Anticommuting sets for eleven Pauli strings on five qubits

Each site has a spin ½ with Pauli matrices X, Y, Z, and a string is a product of these. Enclose the lowest eigenvalue E₀ of
  (a) H = 4Z₂ − 2Z₅ + 3Z₁X₅ + Z₁Z₅ − Z₂X₅ − 2Z₃X₅ + 3Y₁Z₂X₃ − 4X₁Z₂Z₄ + Z₁Z₂Z₄ + 2Z₁Z₂Z₅ + 4Y₁X₃X₄
  (b) H = Z₂ − Z₅ + Z₁X₅ + Z₁Z₅ − Z₂X₅ − Z₃X₅ + Y₁Z₂X₃ + X₁Z₂Z₄ − Z₁Z₂Z₄ + Z₁Z₂Z₅ − Y₁X₃X₄

Bounds are rounded outwards (lower ones down, upper ones up). Percentages come from the rounded numbers as printed.

(a) Giving each term its own lowest eigenvalue, E₀ ≥ −27. These terms anticommute:
  Z₅ with Z₁X₅, Z₂X₅, Z₃X₅
  Z₁X₅ with Z₁Z₅, Y₁Z₂X₃, X₁Z₂Z₄, Z₁Z₂Z₅, Y₁X₃X₄
  Z₁Z₅ with Z₂X₅, Z₃X₅, Y₁Z₂X₃, X₁Z₂Z₄, Y₁X₃X₄
  Z₂X₅ with Z₁Z₂Z₅
  Z₃X₅ with Y₁Z₂X₃, Z₁Z₂Z₅, Y₁X₃X₄
  Y₁Z₂X₃ with X₁Z₂Z₄, Z₁Z₂Z₄, Z₁Z₂Z₅
  X₁Z₂Z₄ with Z₁Z₂Z₄, Z₁Z₂Z₅
  Z₁Z₂Z₅ with Y₁X₃X₄
A sum Σ aP of mutually anticommuting strings squares to Σ a², so it is at least −√(Σ a²). Splitting the terms into such groups,
  3Y₁Z₂X₃ − 4X₁Z₂Z₄ + 3Z₁X₅ + 2Z₁Z₂Z₅ ≥ −√(9 + 16 + 9 + 4) = −√38
  4Y₁X₃X₄ − 2Z₃X₅ + Z₁Z₅ ≥ −√(16 + 4 + 1) = −√21
  −Z₂X₅ − 2Z₅ ≥ −√(1 + 4) = −√5
  4Z₂ + Z₁Z₂Z₄ ≥ −5 (term by term)
and E₀ ≥ −5 − √5 − √21 − √38 ≥ −17.9831.

Putting a = ⟨P⟩ gives Σ⟨P⟩² ≤ 1 on any such set. These inequalities can be added with weights, even where the sets overlap. The weighted sets
  7 × {Z₂}
  3 × {Y₁Z₂X₃, X₁Z₂Z₄, Z₁Z₂Z₄}
  3 × {Z₅, Z₂X₅}
  1 × {Z₅, Z₃X₅}
  6 × {Z₁X₅, Z₁Z₅, Y₁Z₂X₃, X₁Z₂Z₄}
  2 × {Z₁X₅, Y₁Z₂X₃, X₁Z₂Z₄, Z₁Z₂Z₅}
  2 × {Z₁X₅, Z₁Z₂Z₅, Y₁X₃X₄}
  6 × {Z₃X₅, Z₁Z₂Z₅, Y₁X₃X₄}
add up to 7⟨Z₂⟩² + 4⟨Z₅⟩² + 10⟨Z₁X₅⟩² + 6⟨Z₁Z₅⟩² + 3⟨Z₂X₅⟩² + 7⟨Z₃X₅⟩² + 11⟨Y₁Z₂X₃⟩² + 11⟨X₁Z₂Z₄⟩² + 3⟨Z₁Z₂Z₄⟩² + 10⟨Z₁Z₂Z₅⟩² + 8⟨Y₁X₃X₄⟩² ≤ 30. By Cauchy–Schwarz, with each squared coupling divided by its coefficient in that sum,
  ⟨H⟩² ≤ 30·(16/7 + 4/4 + 9/10 + 1/6 + 1/3 + 4/7 + 9/11 + 16/11 + 1/3 + 4/10 + 16/8) = 23708/77,
so E₀ ≥ −17.5470.

For an upper bound, take these blocks side by side (unnormalized, with Z = 1 on ↑):
  6|↑↓↑⟩ + (−3 + 4i)|↑↓↓⟩ + (−3 − 2i)|↓↓↑⟩ + 4i|↓↓↓⟩ on sites 1, 2 and 4, with ⟨Z₁⟩ = 16/45, ⟨Z₂⟩ = −1, ⟨Y₁Z₂⟩ = 8/15, ⟨Y₁X₄⟩ = 14/15, ⟨Z₁Z₂⟩ = −16/45, ⟨X₁Z₂Z₄⟩ = 34/45, ⟨Z₁Z₂Z₄⟩ = −7/45
  3|↑↑⟩ − |↑↓⟩ − 4|↓↑⟩ + 2|↓↓⟩ on sites 3 and 5, with ⟨X₃⟩ = −14/15, ⟨X₅⟩ = −11/15, ⟨Z₅⟩ = 2/3, ⟨Z₃X₅⟩ = 1/3
A term's mean is the product of its parts' means in the blocks. This gives ⟨H⟩ = 4·(−1) − 2·(2/3) + 3·(16/45)·(−11/15) + (16/45)·(2/3) − (−1)·(−11/15) − 2·(1/3) + 3·(8/15)·(−14/15) − 4·(34/45) − 7/45 + 2·(−16/45)·(2/3) + 4·(14/15)·(−14/15) ≤ −15.9081.

Hence −17.5470 ≤ E₀ ≤ −15.9081, a gap of 10% of the trial energy's depth below the spectrum's mean (at 0). Numerically (uncertified) E₀ ≈ −16.5062, so the lower bound has 64% of the slack. In the numerical ground state the sets have Σ⟨P⟩² ≈ 1.00, 0.87, 0.89, 0.81, 0.95, 0.95, 0.93, 0.97. Equality in the bound would need, among other things, ⟨Z₁Z₅⟩ ≈ −0.28, ⟨Z₁Z₂Z₅⟩ ≈ −0.34 and ⟨Z₁X₅⟩ ≈ −0.51, where that state has 0.14, −0.14 and −0.40.

(b) Term by term, E₀ ≥ −11. Grouping the terms,
  Y₁Z₂X₃ + X₁Z₂Z₄ + Z₁X₅ + Z₁Z₅ ≥ −√(1 + 1 + 1 + 1) = −2
  −Y₁X₃X₄ − Z₃X₅ + Z₁Z₂Z₅ ≥ −√(1 + 1 + 1) = −√3
  −Z₂X₅ − Z₅ ≥ −√(1 + 1) = −√2
  Z₂ − Z₁Z₂Z₄ ≥ −2 (term by term)
and E₀ ≥ −4 − √2 − √3 ≥ −7.1463.

The weighted sets
  4 × {Z₂}
  5 × {Y₁Z₂X₃, X₁Z₂Z₄, Z₁Z₂Z₄}
  6 × {Z₅, Z₂X₅}
  6 × {Z₁X₅, Z₁Z₅, Y₁Z₂X₃, X₁Z₂Z₄}
  1 × {Z₁X₅, Z₁Z₅, Y₁X₃X₄}
  7 × {Z₃X₅, Z₁Z₂Z₅, Y₁X₃X₄}
add up to 4⟨Z₂⟩² + 6⟨Z₅⟩² + 7⟨Z₁X₅⟩² + 7⟨Z₁Z₅⟩² + 6⟨Z₂X₅⟩² + 7⟨Z₃X₅⟩² + 11⟨Y₁Z₂X₃⟩² + 11⟨X₁Z₂Z₄⟩² + 5⟨Z₁Z₂Z₄⟩² + 7⟨Z₁Z₂Z₅⟩² + 8⟨Y₁X₃X₄⟩² ≤ 29. By Cauchy–Schwarz,
  ⟨H⟩² ≤ 29·(1/4 + 1/6 + 1/7 + 1/7 + 1/6 + 1/7 + 1/11 + 1/11 + 1/5 + 1/7 + 1/8) = 445237/9240,
so E₀ ≥ −6.9417.

For an upper bound, take these blocks side by side:
  (1 − i)|↑↑⟩ + 4|↑↓⟩ − 2i|↓↑⟩ + (−1 − i)|↓↓⟩ on sites 1 and 4, with ⟨Y₁⟩ = −1/2, ⟨Z₁⟩ = ⟨X₁Z₄⟩ = 1/2, ⟨Y₁X₄⟩ = −5/6, ⟨Z₁Z₄⟩ = −2/3
  3|↓↑⟩ − 2|↓↓⟩ on sites 2 and 5, with ⟨Z₂⟩ = −1, ⟨X₅⟩ = −12/13, ⟨Z₅⟩ = 5/13, ⟨Z₂X₅⟩ = 12/13, ⟨Z₂Z₅⟩ = −5/13
  |↑⟩ − 2|↓⟩ on site 3, with ⟨X₃⟩ = −4/5, ⟨Z₃⟩ = −3/5
This gives ⟨H⟩ = −1 − 5/13 + (1/2)·(−12/13) + (1/2)·(5/13) − 12/13 − (−3/5)·(−12/13) + (−1/2)·(−1)·(−4/5) + (1/2)·(−1) − (−2/3)·(−1) + (1/2)·(−5/13) − (−5/6)·(−4/5) = −2167/390 ≤ −5.5564.

Hence −6.9417 ≤ E₀ ≤ −5.5564, a gap of 25% of the trial energy's depth below the spectrum's mean (at 0). Numerically E₀ ≈ −5.9341, so the lower bound has 73% of the slack. In the ground state the sets have Σ⟨P⟩² ≈ 1.00, 0.95, 0.94, 0.83, 0.85, 0.94. Equality in the bound would need, among other things, ⟨Z₁Z₅⟩ ≈ −0.60, ⟨Z₁Z₂Z₅⟩ ≈ −0.60 and ⟨Z₅⟩ ≈ 0.70, where that state has 0.17, −0.17 and 0.47.